Moment hierarchy for the spin-1 Heisenberg model on a 1/4-depleted diamond lattice, J = (0.3, 0.2, 0.8, 1)

Spins 1 sit on an infinite diamond lattice with 1/4 of its sites removed. Its 3D cell has six sites (A1 to A4, B1, B2), and B2(0,0,−1) is B2 shifted by (0,0,−1) cells. Each cell's nine bonds form four symmetry classes:
class 1, J₁ = 0.3: A1–A2, A3–A4 (making dimers)
class 2, J₂ = 0.2: B1–B2(0,0,−1) (making dimers)
class 3, J₃ = 0.8: A1–B2, A2–B1, A3–B1, A4–B2 (making three-site paths)
class 4, J₄ = 1: A1–A3(0,1,0), A2–A4(1,0,0) (making dimers)
H = Σ J Sᵢ·Sⱼ counts each bond once, with ħ = 1. Bound the ground-state energy per site, e.

Bounds and proved ranges are rounded outwards (lower ends down, upper ends up), and a tiny safety margin can shift even round values. Gaps and percentages come from the printed numbers.

Let c₁, c₂, c₃, c₄ be the means of ⟨S·S⟩ over each class. Then e = 0.1 c₁ + (1/30)c₂ + (8/15)c₃ + (1/3)c₄. Squares give a first bound. Their four-spin terms cancel by S×S = iS, and an unbonded pair is given its extreme S·S.
Let S be A1's spin, and L₁ the spin of A2, L₃ the spin of B2 and L₄ the spin of A3(0,1,0). For U = −3.19 S − 0.26 L₁ − 0.99 L₃ − L₄ + iS×(0.26 L₁ + 0.99 L₃ + L₄) and V = 3.19 + S·(0.26 L₁ + 0.99 L₃ + L₄),
  0 ≤ U†·U + V² = 30.5283 + 4.7736 S·L₁ + 16.0083 S·L₃ + 16.14 S·L₄ + 0.2028 L₁² + 1.5444 L₁·L₃ + 1.56 L₁·L₄ + 2.9403 L₃² + 5.94 L₃·L₄ + 3L₄².
On average S·L₁ = c₁, S·L₃ = c₃, S·L₄ = c₄, L₁² = 2, L₁·L₃ ≤ 1, L₁·L₄ ≤ 1, L₃² = 2, L₃·L₄ ≤ 1 and L₄² = 2, so 4.7736 c₁ + 16.0083 c₃ + 16.14 c₄ ≥ −51.8589.
Let S be B1's spin, and L₂ the spin of B2(0,0,−1) and L₃ the sum over A2, A3. For U = −3.22 S − 0.29 L₂ − L₃ + iS×(0.29 L₂ + L₃) and V = 3.22 + S·(0.29 L₂ + L₃),
  0 ≤ U†·U + V² = 31.1052 + 5.3505 S·L₂ + 16.32 S·L₃ + 0.2523 L₂² + 1.74 L₂·L₃ + 3L₃².
On average S·L₂ = c₂, S·L₃ = 2c₃, L₂² = 2, L₂·L₃ ≤ 2 and L₃² ≤ 6, so 5.3505 c₂ + 32.64 c₃ ≥ −53.0898.
Multiplying by 0.02065 and 0.006211 and adding gives e ≥ −1.40063 + R, with the remainder R = 0.00143 c₁ + 0.00011 c₂ + 0.00004 c₃ + 0.00005 c₄ (rounded away from zero). Since c₁ ≥ −2, c₂ ≥ −2, c₃ ≥ −2 and c₄ ≥ −2, R ≥ −0.00326. So e ≥ −1.4039.

Any state bounds e from above. These repeat a unit along the given cell vectors, perhaps with commuting or disjoint gates on top, so that interval arithmetic can evaluate them on the infinite lattice.
optimized unit | repeated by | e ≤
six unentangled spins | (1,0,0) (0,1,0) (0,0,1) | −1 + 10⁻⁶
six spins with 9 commuting gates exp(−iθSᶻSᶻ), one a bond, in local axes | (1,0,0) (0,1,0) (0,0,1) | −1.2200
one 10-site and one 8-site cluster | (1,2,0) (1,−1,1) (0,0,1) | −1.2316
one 10-site and one 8-site cluster joined by two 3-site gates | (1,0,0) (1,−3,1) (0,0,1) | −1.2586

The matrix ⟨P†Q⟩ over any list of operators is positive semidefinite in every state. A ground state averaged over symmetries keeps its energy, so entries can be equated under translations and 4 point operations, and many vanish or coincide by spin symmetries and time reversal. Optimizing over the remaining entries, or moments, is a semidefinite program, whose dual certificate is verified in interval arithmetic. Lists are centred on A1 and B1, with 1 included, and reach is the sum of an operator's sites' distances from the centre, in bonds. For example, with A1, A2, B2 as sites 0 to 2, the matrix's real part, summed over components, includes
P \ Q | S₀ | S₁ | S₂ | iS₀×S₁ | iS₀×S₂
S₀ | 2 | c₁ | c₃ | −c₁ | −c₃
S₁ | c₁ | 2 | ⟨S₁·S₂⟩ | c₁ | 0
S₂ | c₃ | ⟨S₁·S₂⟩ | 2 | 0 | c₃
iS₀×S₁ | −c₁ | c₁ | 0 | 4 − c₁ − ⟨(S₀·S₁)²⟩ | 2⟨S₁·S₂⟩ − Re⟨(S₀·S₁)(S₀·S₂)⟩
iS₀×S₂ | −c₃ | 0 | c₃ | 2⟨S₁·S₂⟩ − Re⟨(S₀·S₁)(S₀·S₂)⟩ | 4 − c₃ − ⟨(S₀·S₂)²⟩

rung | operators added (how many at each centre) | moments | e ≥ | relative gap to −1.2586 | uncertified c₁, c₂, c₃, c₄ | seconds
1 | Sᵢ to reach 1 (4+4) | 9 | −2.0001 | 59% | −2.00, −2.00, −2.00, −2.00 | <0.1
2 | Sᵢ to reach 4 (41+41) | 234 | −2.0001 | 59% | −2.00, −2.00, −2.00, −2.00 | <0.1
3 | Sᵢ·Sⱼ on bonds to reach 3 (9+9) | 274 | −2.0001 | 59% | −2.00, −2.00, −2.00, −2.00 | <0.1
4 | Sᵢ×Sⱼ on bonds to reach 5 (21+21) | 526 | −1.3285 | 5.6% | −0.82, −0.80, −1.38, −1.45 | 0.2
5 | rank-2 SᵢSⱼ on bonds to reach 3 (9+9) | 526 | −1.3285 | 5.6% | −0.82, −0.80, −1.38, −1.45 | 0.2
6 | products of spins two steps apart to reach 2 (27+27) | 910 | −1.3151 | 4.5% | −0.77, −0.78, −1.37, −1.44 | 0.7
7 | three-spin products to reach 2 (12+12) | 1245 | −1.3116 | 4.2% | −0.78, −0.77, −1.37, −1.43 | 1
8 | Sᵢ to reach 6 (119+119); Sᵢ·Sⱼ on bonds to reach 5 (21+21); Sᵢ×Sⱼ on bonds to reach 7 (42+42); rank-2 SᵢSⱼ on bonds to reach 5 (21+21); three-spin products to reach 3 (36+36) | 4496 | −1.3014 | 3.4% | −0.76, −0.74, −1.36, −1.43 | 34
Rank 2 is the symmetric traceless part of the tensor product, and pairs two steps apart get all three products. Three-spin products live on connected triples, as Sᵢ(Sⱼ·Sₖ) and Sᵢ·(Sⱼ×Sₖ). The levels of a two-arm star require c₁ + c₃ ≥ −3, but rungs 1, 2 and 3 have −4.00, −4.00 and −4.00. Rung 4 has −2.20.

Starting from rung 7's −1.3116, each group of operators is either dropped or extended by one shell, and the extensions' gains were used to choose rung 8:
operators | e ≥ if dropped | next reach (how many) | moments | e ≥ if extended
Sᵢ | −1.3724 | 5 (73+73) | 1878 | −1.3083
Sᵢ·Sⱼ on bonds | −1.3239 | 5 (21+21) | 1423 | −1.3113
Sᵢ×Sⱼ on bonds | −1.3594 | 7 (42+42) | 1943 | −1.3069
rank-2 SᵢSⱼ on bonds | −1.3116 | 5 (21+21) | 1423 | −1.3116
products of spins two steps apart | −1.3207 | 4 (75+75) | 2155 | −1.3100
three-spin products | −1.3151 | 3 (36+36) | 1765 | −1.3086
Dropping Sᵢ costs most, 0.0608 or 115% of that rung's gap. Of the extensions that were run, that of Sᵢ×Sⱼ on bonds gains most, 0.0047 or 8.9% of that rung's gap.

Rung 8 raises the −1.4039 worked out above to −1.3014, with a separate certificate that isn't printed. So −1.3014 ≤ e ≤ −1.2586, which is 0.2586 to 0.3014 below the unentangled state's −1. Quantum Monte Carlo on 864 sites at temperature 1/20 gives an uncertified −1.2754 ± 0.0003, 61% of the way from the lower bound to the upper. Minimizing and maximizing a mean under rung 7 and e ≤ −1.2586 bounds it too.
symmetry-averaged mean | rung 8, uncertified | best trial state | proved range
c₁ | −0.759 | −0.589 | −1.278 to 0.016
c₂ | −0.742 | −0.638 | −1.447 to 0.738
c₃ | −1.358 | −1.325 | not run
c₄ | −1.430 | −1.416 | −1.696 to −1.058
S·S on A1–A4 (2 steps) | 0.801 | not run | 0.320 to 0.998
S·S on A1–B1 (2 steps) | 0.661 | not run | −0.153 to 0.964
S·S on A1–A3 (3 steps) | −0.622 | not run | −1.223 to 0.254
S·S on A1–A2(−1,0,0) (3 steps) | −0.701 | not run | not run
S·S on A1–A4(1,1,0) (4 steps) | 0.635 | not run | not run

At other values of J₁, rung 7 and a state with commuting gates, its repeating unit and angles chosen afresh for each row, give these bounds, beside the rung's uncertified means:
J₁ | e ≥ | e ≤ | relative gap | c₁ | c₂ | c₃ | c₄ | S·S on A1–A4
−0.3 | −1.3053 | −1.2143 | 7.5% | 0.64 | −0.76 | −1.37 | −1.46 | 0.82
−0.1 | −1.2691 | −1.1631 | 9.1% | 0.41 | −0.68 | −1.38 | −1.49 | 0.79
0.1 | −1.2695 | −1.1637 | 9.1% | −0.45 | −0.68 | −1.38 | −1.48 | 0.79
0.5 | −1.3702 | −1.2830 | 6.8% | −0.97 | −0.83 | −1.35 | −1.38 | 0.84
0.7 | −1.4394 | −1.3519 | 6.5% | −1.10 | −0.87 | −1.34 | −1.32 | 0.84
1.1 | −1.5992 | −1.5048 | 6.3% | −1.28 | −0.93 | −1.30 | −1.21 | 0.82